A donor and its image at an impenetrable interface

Let r₁ and r₂ be the distances from z = −5 and z = 5 on the axis. An electron is kept to z > 0, with ψ = 0 on the boundary and H = −½∇² + 0.5/r₁ − 1/r₂ (its own image is neglected), in effective atomic units. Enclose E, the lowest level with L_z = 1, in the 3D continuum.

Bounds are rounded outwards (lower ones down, upper ones up), as are the least and greatest ratios before they are added. Gaps come from the printed numbers.

Removing the wall and the repulsion gives E ≥ −1/8.

With ξ, η = (r₁ ± r₂)/10 and ψ = (x + iy) f(ξ)g(η), 2r₁r₂(H − ε)ψ/ψ = α(ξ) + β(η), where
  αf = (1 − ξ²)f″ − 4ξf′ − (50εξ² + 5ξ)f,
  βg = (η² − 1)g″ + 4ηg′ + (50εη² − 15η)g.
For positive f and g that vanish at the wall, min α + min β ≥ 0 proves E ≥ ε, and max α + max β ≤ 0 proves E ≤ ε, since (H − ε)ψ/ψ then has one sign (Barta). Write ε = −p²/50. Put t = (ξ − 1)/(ξ + 1) in f and η = 1 − t in g, with derivatives in t from now on. The form f = e^(−pξ)(ξ + 1)^σ u(t), with σ = 2.5/p − 2, keeps α bounded. When a quotient's numerator and denominator are expanded in t^j(1 − t)^(n − j), it is a weighted mean of the ratios of their coefficients.

At p = 1.95:
  3042αu = −(3042t − 6084t² + 3042t³)u″ − (6084 − 34179.6t + 4368t²)u′ + (24452.805 + 616t)u,
  u = 1,
  α = (24452.805 + 616t)/3042,
  with ratios 24452.805/3042 ≈ 8.0384, 25068.805/3042 ≈ 8.2409.
  βg = −(2t − t²)g″ − (4 − 4t)g′ − (18.8025 − 22.605t + 3.8025t²)g, and a finite β needs g″(1) = 0,
  g = (1 − t)(40 − 68t + 68t² − 44t³ + 24t⁴ − 10t⁵ + 3t⁶) = 40 − 108t + 136t² − 112t³ + 68t⁴ − 34t⁵ + 13t⁶ − 3t⁷,
  β = (−320.1 + 550.77t − 551.81t² + 303.02t³ − 80.45t⁴ + 69.855t⁵ − 163.7175t⁶ + 105.84t⁷ − 11.4075t⁸)/(40 − 68t + 68t² − 44t³ + 24t⁴ − 10t⁵ + 3t⁶),
  with ratios −320.1/40 ≈ −8.0025, −2010.03/252 ≈ −7.9763, −5659.22/712 ≈ −7.9483, −9367.27/1176 ≈ −7.9654, −9972.55/1244 ≈ −8.0165, −6906.595/866 ≈ −7.9753, −3080.4325/389 ≈ −7.9188, −835/104 ≈ −8.0288, −98/13 ≈ −7.5385.
Since 8.038 − 8.029 > 0, E ≥ −0.07605.

At p = 1.92:
  288αu = −(288t − 576t² + 288t³)u″ − (576 − 3189.84t + 402t²)u′ + (2235.5232 + 60.71875t)u,
  u = 26 − t,
  α = (58699.6032 − 3846.6757t + 341.28125t²)/[288(26 − t)],
  with ratios 58699.6032/7488 ≈ 7.839, 113552.5307/14688 ≈ 7.731, 55194.20875/7200 ≈ 7.666.
  βg = −(2t − t²)g″ − (4 − 4t)g′ − (18.6864 − 22.3728t + 3.6864t²)g,
  g = (1 − t)(34 − 58t + 59t² − 41t³ + 26t⁴ − 13t⁵ + 4t⁶) = 34 − 92t + 117t² − 100t³ + 67t⁴ − 39t⁵ + 17t⁶ − 4t⁷,
  β = (−267.3376 + 440.4864t − 359.4576t² − 14.0512t³ + 281.3712t⁴ − 110.2416t⁵ − 181.4384t⁶ + 137.4144t⁷ − 14.7456t⁸)/(34 − 58t + 59t² − 41t³ + 26t⁴ − 13t⁵ + 4t⁶),
  with ratios −267.3376/34 ≈ −7.863, −1698.2144/214 ≈ −7.936, −4761.5056/605 ≈ −7.870, −7891.488/999 ≈ −7.899, −8477.3568/1056 ≈ −8.028, −5868.3024/735 ≈ −7.984, −2591.5504/330 ≈ −7.853, −713/88 ≈ −8.102, −88/11 ≈ −8.000.
Since 7.84 − 7.85 < 0, E ≤ −0.07372.

Polynomials fitted to flatten α and β do better, and are checked exactly. Numerical solutions guide the fits and each ε. The ranges are taken at ε ≈ E, and gaps are relative to the free level's binding 1/8 for charge 1. Degree 2 was dropped as too coarse.
degree | range of α | range of β | lower | upper | relative gap | seconds
3 | 3.1e-5 | 2.3 | −0.106 | −0.066 | 0.32 | 0.2
4 | 2.5e-6 | 2.1 | −0.092 | −0.064 | 0.22 | 0.2
6 | 3.1e-8 | 0.091 | −0.0755 | −0.0744 | 0.0088 | 0.1
8 | 5.7e-10 | 0.0045 | −0.074971 | −0.074919 | 4.2e-4 | 0.2
11 | 2.4e-12 | 4.6e-5 | −0.07494562 | −0.07494508 | 4.3e-6 | 0.2
15 | 3.9e-15 | 8.2e-8 | −0.07494535139 | −0.07494535045 | 7.5e-9 | 0.2
α and β approach the separation constants 7.946 and −7.946 (uncertified).

Varying the nucleus's z:
nucleus's z | lower | upper
3.5 | −0.05471 | −0.05470
4.5 | −0.06930 | −0.06929
5 | −0.07495 | −0.07494
7 | −0.08975 | −0.08974